The order of the levels of a Coulomb potential with an exponential core

In the continuum in three dimensions, H = −½∇² + V(r) in atomic units, with V(r) = −1/r + 2e^(−2r). A level's label starts with its number of radial nodes plus ℓ + 1. In what order do the lowest levels come, and how short a proof does each step have?

Bounds are rounded outwards (lower ones down, upper ones up), and each staircase's heights away from the curve that it bounds, sometimes with an extra margin. Gaps between levels come from the printed numbers.

At a fixed energy ε, w = √r times the radial function obeys w″ = Qw in the variable ln r, with Q = (ℓ + ½)² + 2r²(V − ε). By Sturm's theorem its zeros count the sector's levels below ε, and raising Q can only remove zeros. So a staircase above Q can prove that one level is below ε, and a staircase below Q that the next is above. The table lists consecutive levels from a validated integration, with the running number of states, not counting spin. It then gives the gap to the next level, between the middles of their intervals and relative to the lower one's binding energy, a separating ε, and the fewest steps found for the two staircases, with at most 60 each and round radii.

level | E between | states | gap | ε | steps
1s | −0.3177 and −0.3176 | 1 | 63% | −0.15 | 4 + 3
2p | −0.1184 and −0.1183 | 4 | 14% | −0.11 | 19 + 32
2s | −0.1016 and −0.1015 | 5 | 45% | −0.07 | 8 + 3
3d | −0.05544 and −0.05543 | 10 | 3.6% | – | none found
3p | −0.05345 and −0.05344 | 13 | 9.4% | −0.051 | 40 + 59
3s | −0.04845 and −0.04844 | 14 | 35% | −0.036 | 11 + 3
4f | −0.0312490 and −0.0312489 | 21 | 0.20% | – | none found
4d | −0.0311850 and −0.0311849 | 26 | 2.7% | – | none found
4p | −0.030337 and −0.030336 | 29 | – | – | –

Three of these pairs of staircases are written out below. On a step of height ±k², let a be k times its length in ln r. Then y = w′/w becomes k(y + k tanh a)/(k + y tanh a) for +k², and k(y − k tan a)/(k + y tan a) for −k². A finite first step starts w at y = k, and the last step adds a zero if it's entered with y < −k. A wall is an infinitely high step, which starts w at zero or ends the count. Each row gives the radius where a step ends, its height (proved in interval arithmetic), a, the new y and the zeros so far. The proof itself uses unrounded a and y.

For 1s < −0.15, Q = 0.25 − 2r + 0.3r² + 4r²e^(−2r), and a staircase above Q must give at least one zero:
r | height | a | y | zeros
1.5 | 0.26 | – | 0.5099 | 0
5.5 | −1.62 | 1.654 | −4.142 | 0
10 | 10.26 | 1.915 | 4.514 | 1
∞ | wall | – | – | 1

For 2p > −0.15, Q = 2.25 − 2r + 0.3r² + 4r²e^(−2r), and a staircase below Q must give no zeros:
r | height | a | y | zeros
1.45 | 0.44 | – | 0.6633 | 0
7.3 | −1.04 | 1.648 | −1.870 | 0
∞ | 3.63 | – | k ≈ 1.905 | 0

For 2s < −0.07, Q = 0.25 − 2r + 0.14r² + 4r²e^(−2r), and a staircase above Q must give at least two zeros:
r | height | a | y | zeros
0.53 | 0.26 | – | 0.5099 | 0
1.1 | −0.38 | 0.4501 | 0.1515 | 0
1.75 | −1.24 | 0.5170 | −0.4471 | 0
4.6 | −2.45 | 1.513 | 6.994 | 1
9.7 | −5.97 | 1.823 | −1.630 | 1
13 | −2.08 | 0.4223 | −4.627 | 1
20 | 16.26 | 1.737 | 10.66 | 2
∞ | wall | – | – | 2

For 3d > −0.07, Q = 6.25 − 2r + 0.14r² + 4r²e^(−2r), and a staircase below Q must give no zeros:
r | height | a | y | zeros
3.5 | 1.009 | – | 1.004 | 0
13.5 | −0.893 | 1.276 | −0.4679 | 0
∞ | 4.764 | – | k ≈ 2.183 | 0

For 3s < −0.036, Q = 0.25 − 2r + 0.072r² + 4r²e^(−2r), and a staircase above Q must give at least three zeros:
r | height | a | y | zeros
0.36 | 0.3 | – | 0.5477 | 0
0.87 | −0.2 | 0.3946 | 0.2394 | 0
1.3 | −0.9 | 0.3810 | −0.1277 | 0
1.85 | −1.7 | 0.4600 | −0.8132 | 0
4.9 | −2.8 | 1.630 | 2.981 | 1
7.7 | −7.8 | 1.262 | −1.330 | 1
20 | −10.8 | 3.137 | −1.312 | 2
23.5 | −6.9 | 0.4236 | −3.221 | 2
29 | 2.9 | 0.3581 | −7.529 | 2
42 | 43.3 | 2.437 | 8.267 | 3
∞ | wall | – | – | 3

For 4f > −0.036, Q = 12.25 − 2r + 0.072r² + 4r²e^(−2r), and a staircase below Q must give no zeros:
r | height | a | y | zeros
7.4 | 1.39 | – | 1.179 | 0
23.5 | −1.64 | 1.480 | −1.159 | 0
∞ | 5.01 | – | k ≈ 2.238 | 0